A sum of squares for two coupled anharmonic coordinates

(a) A particle in two dimensions has H = −∇² + V with V = x⁴/2 + 4y⁴ + 2xy² − x²/2 + 4y² (ħ²/2m = 1). E₀ is its lowest energy. Enclose E₀ between a sum of squares and a Gaussian.
(b) As in (a), with V = x⁴/2 + 4y⁴ + 2xy² − x² + 4y².
(c) As in (a), with V = x⁴/2 + 4y⁴ + 2xy² − 2x² + 4y².

Bounds are rounded outwards (lower ones down, upper ones up). Gaps and percentages come from the rounded numbers as printed.

(a) For any real vector field W, H = ΣAᵢ†Aᵢ + U with Aᵢ = ∂ᵢ + Wᵢ and U = V + div W − |W|². So E₀ ≥ min U.

W = (x, y) has div W = 2 and |W|² = x² + y², so
  U = x⁴/2 + 4y⁴ + 2xy² − 3x²/2 + 3y² + 2
    = (1/2)(x² − y² − 3/2)² + (7/2)(y² − 1/14)² + (xy + y)² + y² + 6/7
and E₀ ≥ 6/7 > 0.85.

W = (x/2, 2y) has div W = 5/2 and |W|² = x²/4 + 4y², so
  U = x⁴/2 + 4y⁴ + 2xy² − 3x²/4 + 5/2
    = (1/2)(x² − y²/2 − 1)² + (31/8)(y² + 4x/31 − 4/31)² + (1/2)(xy + y)² + (23/124)(x + 8/23)² + 44/23
and E₀ ≥ 44/23 > 1.91.

W = (x/2 + 1/4, 9y/4) has div W = 11/4 and |W|² = x²/4 + 81y²/16 + x/4 + 1/16, so
  U = x⁴/2 + 4y⁴ + 2xy² − 3x²/4 − 17y²/16 − x/4 + 43/16
    = (1/2)(x² − y²/8 − 1)² + (511/128)(y² + 16x/73 − 12/73)² + (1/8)(xy + y)² + (17/292)(x + 11/34)² + 141/68
and E₀ ≥ 141/68 > 2.07.

W = (3y²/2 + 2x/3, 13y/6) has div W = 17/6 and |W|² = 9y⁴/4 + 2xy² + 4x²/9 + 169y²/36, so
  U = x⁴/2 + 7y⁴/4 − 17x²/18 − 25y²/36 + 17/6
    = (1/2)(x² − 17/18)² + (7/4)(y² − 25/126)² + 779/336
and E₀ ≥ 779/336 > 2.31.

Upper bound. Let ψ² be Gaussian with variances (α, β) and mean (x₀, 0), so that its kinetic energy is 1/(4α) + 1/(4β). Here ⟨V⟩ = x₀⁴/2 + 3x₀²α + 3α²/2 + 12β² + 2x₀β − x₀²/2 − α/2 + 4β. With α = 1/2, β = 1/6 and x₀ = −1/6, E₀ ≤ (1/2 + 3/2) + (1081/2592 + 1/3 − 1/18 − 19/72 + 2/3) = 8029/2592 < 3.10.

So 2.31 ≤ E₀ ≤ 3.10, a gap of 25% of the zero-point energy (3.16). Numerically (uncertified) E₀ ≈ 3.031. On the same scale the lower bounds 0.85, 1.91, 2.07 and 2.31 miss it by 69%, 35%, 30% and 23%, and the upper by 2.2%.

(b) W = (x/2, y/2) has div W = 1 and |W|² = x²/4 + y²/4, so
  U = x⁴/2 + 4y⁴ + 2xy² − 5x²/4 + 15y²/4 + 1
    = (1/2)(x² − 2y² − 5/4)² + 2(y² + 1/16)² + 2(xy + y/2)² + y²/2 + 27/128
and E₀ ≥ 27/128 > 0.21.

W = (x/2, 2y) has div W = 5/2 and |W|² = x²/4 + 4y², so
  U = x⁴/2 + 4y⁴ + 2xy² − 5x²/4 + 5/2
    = (1/2)(x² − 2y²/5 − 29/20)² + (98/25)(y² + 15x/98 − 1/8)² + (2/5)(xy + y)² + (53/490)(x + 147/212)² + 2265/1696
and E₀ ≥ 2265/1696 > 1.33.

W = (x/3 + 1/6, 2y) has div W = 7/3 and |W|² = x²/9 + 4y² + x/9 + 1/36, so
  U = x⁴/2 + 4y⁴ + 2xy² − 10x²/9 − x/9 + 83/36
    = (1/2)(x² − y²/2 − 23/18)² + (31/8)(y² + 4x/31 − 41/279)² + (1/2)(xy + y)² + (19/186)(x + 10/57)² + 8633/6156
and E₀ ≥ 8633/6156 > 1.40.

W = (2y² + x/2, 2y) has div W = 5/2 and |W|² = 4y⁴ + 2xy² + x²/4 + 4y², so
  U = x⁴/2 − 5x²/4 + 5/2
    = (1/2)(x² − 5/4)² + 55/32
and E₀ ≥ 55/32 > 1.71.

Upper bound. Here ⟨V⟩ = x₀⁴/2 + 3x₀²α + 3α²/2 + 12β² + 2x₀β − x₀² − α + 4β. With α = 2/3, β = 1/6 and x₀ = −1/6, E₀ ≤ (3/8 + 3/2) + (1873/2592 + 1/3 − 1/18 − 25/36 + 2/3) = 7381/2592 < 2.85.

So 1.71 ≤ E₀ ≤ 2.85, a gap of 36% of the zero-point energy (3.21). Numerically (uncertified) E₀ ≈ 2.709. On the same scale the lower bounds 0.21, 1.33, 1.40 and 1.71 miss it by 78%, 43%, 41% and 31%, and the upper by 4.4%.

(c) W = (x/2, y/2) has div W = 1 and |W|² = x²/4 + y²/4, so
  U = x⁴/2 + 4y⁴ + 2xy² − 9x²/4 + 15y²/4 + 1
    = (1/2)(x² − y² − 9/4)² + (7/2)(y² − 1/14)² + (xy + y)² + y² − 347/224
and E₀ ≥ −347/224 > −1.55.

W = (0, 2y) has div W = 2 and |W|² = 4y², so
  U = x⁴/2 + 4y⁴ + 2xy² − 2x² + 2
    = (1/2)(x² − y² − 2)² + (7/2)(y² − 3/7)² + (xy + y)² − 9/14
and E₀ ≥ −9/14 > −0.65.

W = (x/3 + 1/3, 2y) has div W = 7/3 and |W|² = x²/9 + 4y² + 2x/9 + 1/9, so
  U = x⁴/2 + 4y⁴ + 2xy² − 19x²/9 − 2x/9 + 20/9
    = (1/2)(x² − y²/2 − 161/72)² + (31/8)(y² + 4x/31 − 233/1116)² + (1/2)(xy + y)² + (15/248)(x − 1/9)² − 145/324
and E₀ ≥ −145/324 > −0.45.

W = (2y² + x/2, 2y) has div W = 5/2 and |W|² = 4y⁴ + 2xy² + x²/4 + 4y², so
  U = x⁴/2 − 9x²/4 + 5/2
    = (1/2)(x² − 9/4)² − 1/32
and E₀ ≥ −1/32 > −0.04.

Upper bound. Here ⟨V⟩ = x₀⁴/2 + 3x₀²α + 3α²/2 + 12β² + 2x₀β − 2x₀² − 2α + 4β. With α = 1/3, β = 1/6 and x₀ = −1, E₀ ≤ (3/4 + 3/2) + (5/3 + 1/3 − 1/3 − 8/3 + 2/3) = 23/12 < 1.92.

So −0.04 ≤ E₀ ≤ 1.92, a gap of 53% of the zero-point energy (3.68). Numerically (uncertified) E₀ ≈ 1.679. On the same scale the lower bounds −1.55, −0.65, −0.45 and −0.04 miss it by 88%, 63%, 58% and 47%, and the upper by 6.5%.